At which order in the interaction does each density-matrix bound fail? Thiazole (C₃H₃NS), (8e, 7o)

The model geometry is planar Cs, with these bond lengths in Å: C1–C2 1.36; C1–N 1.35; C2–S 1.72; C3–S 1.74; C3–N 1.28; C1–H1 1.07; C2–H2 1.07; C3–H3 1.07. Angles: N–C1–C2 115°, S–C2–C1 110°, H1–C1–C2 126°, H2–C2–C1 129°, H3–C3–N 124°. H is the Coulomb Hamiltonian of 8 electrons in the 7 active orbitals of a ¹A′ CASSCF/def2-SVP solution, with 18 inner orbitals (17 a′, 1 a″) kept full. The orbitals listed are the canonical Hartree–Fock orbitals of this H. This finite model is defined by its integrals in double precision, and its lower bounds say nothing about the continuum.

Orbitals (Cs labels; main atomic weights):
1 (a′): σ(C2–S); S 3p 53%, C2 2p 34%
2 (a″): π(C–C, C–S, C–N); N 2p 27%, C3 2p 22%, S 3p 19%
3 (a″): π(C2–S, C3–N); S 3p 53%, N 2p 28%
4 (a″): π(C1–C2, C3–S); C1 2p 31%, C2 2p 30%, C3 2p 23%
5 (a″): π*(C–C, C–S, C–N); C3 2p 34%, C2 2p 30%, S 3p 14%
6 (a″): π*(C–C, C–N); C1 2p 37%, N 2p 33%
7 (a′): σ*(C2–S); S 3p 40%, C2 2p 32%

The determinant Φ with occupations |2222000⟩ lies at −567.0471 hartree. E is H's lowest singlet eigenvalue, in millihartree (mEh) from there, and −E will be called the correlation energy. Now let F be Φ's Fock operator and H(λ) = F + λ(H − F), with integrals again in double precision. E(λ) is its lowest singlet eigenvalue minus ⟨Φ|H(λ)|Φ⟩. How do the lower bounds on E(λ)/λ² depend on λ?

Energy bounds are rounded outwards (lower ones down, upper ones up). The gaps and percentages that follow come from the printed numbers.

⟨H⟩ is linear in the one- and two-electron density matrices (the moments), so its minimum under conditions that every state obeys is a lower bound, here certified in interval arithmetic. The minimizing moments are called the optimum. With annihilators a, occupations n = a†a and their total N, ⟨B†B⟩ ≥ 0 for any linear combination B of monomials aa (D), a†a† (Q) or a†a (G). For aaa (T1) or a†aa (T2), the three-electron terms cancel in ⟨B†B + BB†⟩ ≥ 0. The moments are spin-invariant, and obey the sum rules ⟨X(N − 8)⟩ = ⟨XS_z⟩ = 0 for X = 1 or a†a.

The orbital energies are −636, −569, −395, −348, 166, 290, 446 mEh. As λ → 0, E/λ² tends to the MP2 energy. In it, moving electrons i,j → a,b gives −c(x² + y² − xy)/Δ, with the repulsion integrals x = (i,a|j,b) and y = (i,b|j,a), the rise Δ in orbital energies, and c = 1, 2 or 4 orderings of the indices. The largest terms are:
1,1 → 7,7: (1,7|1,7) = 138, so −138²/2164 = −8.8
1,3 → 5,7: (1,5|3,7) = 6 and (1,7|3,5) = 52, so −4×(6² + 52² − 6×52)/1643 = −5.9
4,4 → 5,5: (4,5|4,5) = 76, so −76²/1028 = −5.6
2,4 → 5,6: (2,5|4,6) = 45 and (2,6|4,5) = 31, so −4×(45² + 31² − 45×31)/1373 = −4.6
3,4 → 5,6: (3,5|4,6) = −22 and (3,6|4,5) = 18, so −4×(22² + 18² + 22×18)/1199 = −4.0
4,4 → 6,6: (4,6|4,6) = 65, so −65²/1276 = −3.3
3,3 → 5,5: (3,5|3,5) = 58, so −58²/1122 = −3.0
From unrounded integrals, all terms add up to −52.50 (uncertified).

Bounds on E/λ², from above by the numerically exact full-CI state Ψ, with each gap as a share of that correlation energy. Pauli caps each spin orbital at one electron, and – was not solved. At λ = 2, the lowest state is no longer one that resembles Φ.
λ | weight of Φ | upper | D+Pauli | DQ | DG | DQG | DQG+T1 | DQG+T1+T2
1/32 | 0.99996 | −53.022 | −62493 (117762%) | −188.4 (255%) | −61.96 (17%) | −57.33 (8.1%) | −53.698 (1.3%) | –
1/16 | 0.99985 | −53.552 | −31441 (58611%) | −188.8 (253%) | −62.61 (17%) | −57.91 (8.1%) | −54.226 (1.3%) | –
1/8 | 0.9994 | −54.6523 | −15908 (29008%) | −189.7 (247%) | −63.96 (17%) | −59.11 (8.2%) | −55.327 (1.2%) | −54.6531 (0.0015%)
1/4 | 0.9973 | −57.0263 | −8132 (14160%) | −192.4 (237%) | −66.94 (17%) | −61.75 (8.3%) | −57.731 (1.2%) | −57.0307 (0.0077%)
1/2 | 0.9868 | −62.6243 | −4235 (6663%) | −202.0 (223%) | −74.15 (18%) | −68.07 (8.7%) | −63.522 (1.4%) | −62.6568 (0.052%)
1 | 0.913 | −79.314 | −2298 (2797%) | −316 (298%) | −96.47 (22%) | −87.36 (10%) | −81.35 (2.6%) | −79.612 (0.38%)
2 | 0.017 | −173.052 | −1443 (734%) | −730 (322%) | −199.5 (15%) | −180.21 (4.1%) | −175.54 (1.4%) | −173.706 (0.38%)
−1/2 | 0.9931 | −45.6245 | −5964 (12972%) | −191.8 (320%) | −53.31 (17%) | −49.61 (8.7%) | −46.615 (2.2%) | −45.6381 (0.030%)
−1 | 0.978 | −40.6533 | −3530 (8583%) | −224.5 (452%) | −48.08 (18%) | −45.03 (11%) | −42.187 (3.8%) | −40.7235 (0.17%)
seconds at λ = 1 | – | – | 0.04 | 0.04 | 0.07 | 0.09 | 0.2 | 1.3

If a gap in E goes as λᵖ, then doubling λ multiplies the gap in E/λ² by 2ᵖ⁻².
conditions | λ | p
D+Pauli | 1/32 to 1/16 | 2 + log₂(31387.448/62439.978) = 1.0
DQ | 1/32 to 1/16 | 2 + log₂(135.248/135.378) = 2.0
DG | 1/32 to 1/16 | 2 + log₂(9.058/8.938) = 2.0
DQG | 1/32 to 1/16 | 2 + log₂(4.358/4.308) = 2.0
DQG+T1 | 1/32 to 1/16 | 2 + log₂(0.674/0.676) = 2.0
DQG+T1+T2 | 1/4 to 1/2 | 2 + log₂(0.0325/0.0044) = 4.9
To judge by these couplings: D+Pauli fails already at first order; DQ, DG, DQG and DQG+T1 get the second-order (MP2) term wrong; DQG+T1+T2 has an error that falls much faster than λ².

An eigenvalue is the least value of a condition's mean square over B with coefficients of norm 1. These are uncertified, like the moments below (– if above −10⁻⁵).
λ | 1/8 | 1/4 | 1/2 | 1 | 2 | −1/2 | −1
G at the DQ optimum | −0.0073 | −0.028 | −0.11 | −1.2 | −2.0 | −0.10 | −0.44
T1 at the DQG optimum | −0.00006 | −0.00028 | −0.0013 | −0.0085 | −0.075 | −0.00064 | −0.0021
T2 at the DQG optimum | −0.00011 | −0.00050 | −0.0023 | −0.014 | −0.14 | −0.0012 | −0.0035

At λ = 1/4, the DQ optimum violates G, for example on orbitals 5 [π*(C–C, C–S, C–N)] and 6 [π*(C–C, C–N)]. Take B₁ = a†₅↑a₆↑ and B₂ = a†₆↓a₅↓.
rounded mean of | Ψ | DQ
B₁†B₁ = (1−n₅↑)n₆↑ = n₆↑ − n₅↑n₆↑ | 0.0008 | 0.0003
B₂†B₂ = n₅↓(1−n₆↓) = n₅↓ − n₅↓n₆↓ | 0.0012 | 0.0000
B₁†B₂ = a†₆↑a₅↑a†₆↓a₅↓ = a†₆↑a†₆↓a₅↓a₅↑ | 0.0006 | 0.0033
In the last column B₂ has a mean square of about zero, which by Cauchy–Schwarz leaves no room for such a cross term. For B = B₁ − B₂, ⟨B†B⟩ = 0.0003 + 0.0000 − 2×0.0033 = −0.0063, against 0.0008 in Ψ.

At λ = 1/4, the DQG optimum violates T1, for example on orbitals 1 [σ(C2–S)], 5 [π*(C–C, C–S, C–N)] and 7 [σ*(C2–S)]. For B = a₇↑a₅↑a₁↑ (braces are anticommutators), {B†, B} = n₁↑n₅↑n₇↑ + (1−n₁↑)(1−n₅↑)(1−n₇↑) = 1 − n₁↑ − n₅↑ − n₇↑ + n₁↑n₅↑ + n₁↑n₇↑ + n₅↑n₇↑ has the rounded mean 0.00000 in Ψ, but −0.00007 in that optimum.

At λ = 1/4, the DQG optimum violates T2, for example on orbitals 3 [π(C2–S, C3–N)], 5 [π*(C–C, C–S, C–N)] and 6 [π*(C–C, C–N)]. Take B₁ = a†₆↓a₅↑a₃↑ and B₂ = a†₅↓a₆↑a₃↑.
rounded mean of | Ψ | DQG
{B₁†, B₁} = n₃↑n₅↑(1−n₆↓) + (1−n₃↑)(1−n₅↑)n₆↓ = n₆↓ + n₃↑n₅↑ − n₃↑n₆↓ − n₅↑n₆↓ | 0.00077 | 0.00068
{B₂†, B₂} = n₃↑(1−n₅↓)n₆↑ + (1−n₃↑)n₅↓(1−n₆↑) | 0.00055 | 0.00036
{B₁†, B₂} = −[n₃↑ + (1−n₃↑)]a†₅↑a†₅↓a₆↓a₆↑ = −a†₅↑a†₅↓a₆↓a₆↑ | −0.00056 | −0.00059
In the last column the cross term's size exceeds the Cauchy–Schwarz limit √(0.00068×0.00036) = 0.00049. For B = B₁ + B₂, ⟨B†B + BB†⟩ = 0.00068 + 0.00036 − 2×0.00059 = −0.00014, against 0.00020 in Ψ.

At λ = 2, the DQ optimum violates G, for example on orbitals 1 [σ(C2–S)] and 6 [π*(C–C, C–N)]. For B = a†₁↑a₆↓, B†B = (1−n₁↑)n₆↓ = n₆↓ − n₁↑n₆↓ has the mean 0.058 in Ψ, but −0.501 in that optimum.

At λ = −1, the DG optimum violates Q, for example on orbitals 1 [σ(C2–S)] and 7 [σ*(C2–S)]. Take B₁ = a†₇↑a†₇↓ and B₂ = a†₁↑a†₁↓.
rounded mean of | Ψ | DG
B₁†B₁ = (1−n₇↑)(1−n₇↓) = 1 − n₇↑ − n₇↓ + n₇↑n₇↓ | 0.9925 | 0.9906
B₂†B₂ = (1−n₁↑)(1−n₁↓) = 1 − n₁↑ − n₁↓ + n₁↑n₁↓ | 0.0026 | 0.0021
B₁†B₂ = a₇↓a₇↑a†₁↑a†₁↓ = a†₁↑a†₁↓a₇↓a₇↑ | 0.0499 | 0.0537
In the last column the cross term's size exceeds the Cauchy–Schwarz limit √(0.9906×0.0021) = 0.0456. For B = B₁ − 14B₂, ⟨B†B⟩ = 0.9906 + 196×0.0021 − 28×0.0537 = −0.1014, against 0.1049 in Ψ.

The DQ gap is 14 times the DG gap with repulsion (λ = 1), and 25 times it with attraction (λ = −1).